A Landau-level droplet of seven spin-polarized fermions at L = 48 with Gaussian repulsion: bounds from smaller clusters

Seven spin-polarized fermions in the plane are restricted to one Landau level, with orbitals of angular momentum 0, 1, 2, … and total angular momentum L = 48, which leaves 1,175 states. A pair of relative angular momentum m (odd) has the energy V_m = (9/10)^m, as for a Gaussian potential in the lowest level. Bound the least interaction energy E.

Bounds are rounded outwards (lower ones down, upper ones up), the certificate's constant down, and the first term of each S(x) up. Gaps come from the printed numbers.

The energy is Σ V_m n_m, where n_m ≥ 0 is the mean number of pairs with that m, so conditions on the n_m bound it from below. The m of the 21 pairs sum to 7/2 times the part of L that isn't in the centre of mass, so Σ m n_m ≤ 7·48/2 = 168, a mean m ≤ 8. The optimum, on the convex hull of V_m, is n₇ = 10.5 and n₉ = 10.5, with V₇ ≈ 0.47830 and V₉ ≈ 0.38742, so E ≥ 10.5·0.47830 + 10.5·0.38742 → 9.09.

The guiding-centre structure factor at wave number √x is a mean square. Averaged over directions, that says S(x) = 3.5 exp(x/2) + Σ n_m L_m(x) ≥ 0, with Laguerre's L_m. With the first term rounded up, that optimum has S(0.4) ≈ 4.28 + 10.5·(−0.458) + 10.5·(−0.492) ≈ −5.7. Imposing it at 19 points up to x = 5 gives 10.05, at n₁ ≈ 4.24, n₅ ≈ 3.76, n₁₁ ≈ 12.04 and n₁₃ ≈ 0.969 (rounded afterwards). The rounded certificate is V_m ≥ 0.8381 − 0.04 m + 0.18 L_m(0.4) + 0.0055 L_m(2.5) for m = 1, 3, …, 47, so E ≥ 21·0.8381 − 0.04·168 − 0.18·4.28 − 0.0055·12.22 ≥ 10.04. The unrounded certificate, which isn't printed, proves the stronger 10.05.

Clusters give another bound. Let e_k(M) be the least energy of k particles with angular momentum M. Any k of the seven have the same energy per pair as the whole, and a mean internal M ≤ 48(k − 1)/6, so the lower convex hull of e_k over all M ≤ 48 bounds that energy. Only M near the mean are listed, but the hull also takes in the others, bounded by diagonalization or by the hull for k − 1.
k = 3, mean M ≤ 16: for M = 11 to 21, e₃ ≥ 1.7532, 1.6209, 1.6209, 1.5152, 1.3897, 1.3897, 1.3093, 1.1914, 1.1914, 1.1313, 1.0214. The hull rests on M = 15 and 18, so E ≥ (21/3)·[(2/3)·1.3897 + (1/3)·1.1914] ≥ 9.26.
k = 4, mean M ≤ 24: for M = 19 to 29, e₄ ≥ 3.2917, 3.1792, 3.068, 2.9384, 2.9278, 2.8208, 2.7197, 2.5977, 2.5977, 2.5064, 2.4156. The hull rests on M = 22 and 26, so E ≥ (21/6)·[(1/2)·2.9384 + (1/2)·2.5977] ≥ 9.68.
k = 5, mean M ≤ 32: for M = 27 to 37, e₅ ≥ 5.331, 5.1973, 5.0925, 4.9473, 4.9018, 4.7928, 4.6737, 4.5822, 4.448, 4.4194, 4.324. The hull rests on M = 30 and 35, so E ≥ (21/10)·[(3/5)·4.9473 + (2/5)·4.448] ≥ 9.96.

From above, the best single configuration, in the orbitals 3, 5, 6, 7, 8, 9, 10, has n₁, n₃, …, n₁₅ ≈ 3.80, 2.53, 2.35, 2.22, 2.42, 2.71, 2.07, 1.65 and, from all its unrounded n_m, E ≤ 10.57. Diagonalization gives 3.17, 2.71, 2.54, 2.38, 2.30, 2.77, 2.26, 1.54 and E ≤ 10.33.
bound | largest matrix | E ≥ | gap/10.33 | time
pairs | 1 | 9.09 | 12% | –
pairs and S(x) | 1 | 10.05 | 2.7% | 20 ms
k = 3 | 37 | 9.26 | 10% | 20 ms
k = 4 | 321 | 9.68 | 6.3% | 0.1 s
k = 5 | 1469 | 9.96 | 3.6% | 3 s

For L = 45 to 50, the best of these methods, rerun at each L (reaching k = 6, 6, 6, 5, 4 and 4, with clusters capped at 1,600 states), put E in [10.57, 10.75], [10.42, 10.59], [10.27, 10.45], [10.05, 10.33], [9.91, 10.14], [9.77, 10.09].